Cutting a C₂₃H₁₅ radical with five hexagons into fragments: lower bounds in the Hubbard model

The molecule is C₂₃H₁₅, with the SMILES [CH]1C=Cc2cc3ccccc3c3cc(-c4ccccc4)cc1c23. Its 23 carbons, numbered in that order, have one π orbital each, and the 27 bonds are 1–2–…–20, 21–22–23, 1–22, 4–23, 6–11, 12–23, 14–21 and 15–20. The Hamiltonian is H = −t Σ hᵢⱼ + U Σ nᵢ↑nᵢ↓, where hᵢⱼ = Σσ (c†ᵢσ cⱼσ + h.c.) hops along a bond. Here t = 1 and U = 2, so energies are in units of t.

We bound E₀, the lowest energy of this finite lattice model with 23 π electrons, using interacting pieces of at most six atoms.

Bounds are rounded outwards (lower ones down, upper ones up), unless marked “about”. Gaps and percentages come from the printed numbers.

From above, the best determinant found gives −20.619 and a matrix-product state of bond dimension 300 gives E₀ ≤ −21.998, with a hopping energy of −30.5. For a lower bound, put xᵢ = nᵢ − 1 and qᵢ = xᵢ²/2. Since Σxᵢ = 0, the on-site terms equal 2Σqᵢ. If H is cut into pieces, E₀ is at least the sum of their lowest eigenvalues, each taken over all electron numbers N and spins S (Anderson's bound).

Start with the bonds. Each term is shared equally among those of the 27 pieces that contain it. Like pieces share a row.

piece | how many | N, S | energy ≥
−h₁₂ + q₁ + q₂ | 9 | 2, 0 | −1.5616
−h₁,₂₂ + q₁ + (2/3)q₂₂ | 12 | 2, 0 | −1.6263
−h₄,₂₃ + (2/3)(q₄ + q₂₃) | 6 | 2, 0 | −1.6943

So E₀ ≥ −9×1.5616 − 12×1.6263 − 6×1.6943 = −43.7358.

The next table tunes the shares, then adds a free-electron piece that spans the whole graph (its minimum is −Σ|one-electron levels|), and then lets overlapping pieces trade terms Sᵢ·Sⱼ, xᵢxⱼ and longer hops that cancel in the sum. A linking piece is a bond that those rings miss, with its neighbours if that makes at most six.

pieces | how many | atoms in each | equal | tuned | free piece | trades | gap/hopping energy | seconds
bonds | 27 | 2 | −43.74 | −43.72 | −29.38 | −29.38 | 24% | 5.0
stars (an atom and its neighbours) | 23 | 3–4 | −27.22 | −25.05 | −24.93 | −24.79 | 9.2% | 8.3
connected triples | 39 | 3 | −29.89 | −28.40 | −26.00 | −25.93 | 13% | 16
hexagons with linking pieces | 6 | 6 | −26.07 | −25.73 | −24.39 | −24.20 | 7.2% | 22
connected sets of four | 65 | 4 | −30.24 | −24.71 | −24.61 | −23.79 | 5.9% | 100
bonds with all their neighbours | 27 | 4–6 | −27.29 | −24.40 | −24.33 | −23.04 | 3.4% | 100

For the bonds with all their neighbours, the three steps remove 55%, 1% and 24% of the equal shares' gap. The connected sets of four end above the hexagons with linking pieces, although the latter have up to six atoms. Without the free piece, the tuned bonds do worse than simply dropping U, which gives about −31.96.

Here is a whole certificate on the hexagons with linking pieces, with the shares from the column “free piece” rounded. A piece's slack is its mean in the trial state less its bound.

piece | copies | N, S | energy ≥ | slack
−(h₁₂ + h₂₃) − 0.5(h₁,₂₂ + h₃₄) − 0.1(h₄,₂₃ + h₂₂,₂₃) + 2(q₁ + q₂ + q₃) + 1.1q₄ + 0.9q₂₂ + 0.1q₂₃ | 1 | 6, 0 | −2.619 | 0.314
−0.4(h₄₅ + h₅₆) − 0.2(h₄,₂₃ + h₆,₁₁) − 0.1(h₁₁,₁₂ + h₁₂,₂₃) + 0.9(q₄ + q₆) + 2q₅ + 0.4q₁₁ + 0.3q₁₂ + 0.8q₂₃ | 1 | 6, 0 | −0.900 | 0.428
−0.5(h₆₇ + h₁₀,₁₁) − 0.2h₆,₁₁ − (h₇₈ + h₈₉) − 0.8h₉,₁₀ + 1.1q₆ + 2(q₇ + q₈ + q₉ + q₁₀) + 1.6q₁₁ | 1 | 6, 0 | −3.204 | 0.297
−0.4(h₁₂,₁₃ + h₂₁,₂₂) − 0.3(h₁₂,₂₃ + h₁₃,₁₄ + h₁₄,₂₁ + h₂₂,₂₃) + 1.7(q₁₂ + q₁₃ + q₂₁) + 0.1q₁₄ + 1.1(q₂₂ + q₂₃) | 1 | 6, 0 | −1.322 | 0.481
−0.4(h₁₃,₁₄ + h₁₄,₂₁) − 0.7h₁₄,₁₅ − 0.5(h₁₅,₁₆ + h₁₅,₂₀) + 0.3(q₁₃ + q₂₁) + 1.9(q₁₄ + q₁₅) | 1 | tie, 5 to 7 electrons | −1.999 | 0.213
−0.4(h₁₅,₁₆ + h₁₅,₂₀) − 0.9(h₁₆,₁₇ + h₁₉,₂₀) − (h₁₇,₁₈ + h₁₈,₁₉) + 0.1q₁₅ + 2(q₁₆ + q₁₇ + q₁₈ + q₁₉ + q₂₀) | 1 | 6, 0 | −4.016 | 0.091
−0.5(h₁,₂₂ + h₃₄ + h₆₇ + h₁₀,₁₁) − 0.6(h₄₅ + h₅₆ + h₆,₁₁ + h₁₂,₁₃ + h₁₂,₂₃ + h₂₁,₂₂ + h₂₂,₂₃) − 0.7h₄,₂₃ − 0.2h₉,₁₀ − 0.9h₁₁,₁₂ − 0.3(h₁₃,₁₄ + h₁₄,₁₅ + h₁₄,₂₁) − 0.1(h₁₅,₁₆ + h₁₅,₂₀ + h₁₆,₁₇ + h₁₉,₂₀) | 1 | free | −10.386 | 0.624

So E₀ ≥ −2.619 − 0.900 − 3.204 − 1.322 − 1.999 − 4.016 − 10.386 = −24.446. The slacks add up to 2.448, which is this certificate's gap, and 25% of that lies in the free piece. The best entry in the table of all the cuts gives −23.04 ≤ E₀ ≤ −21.998.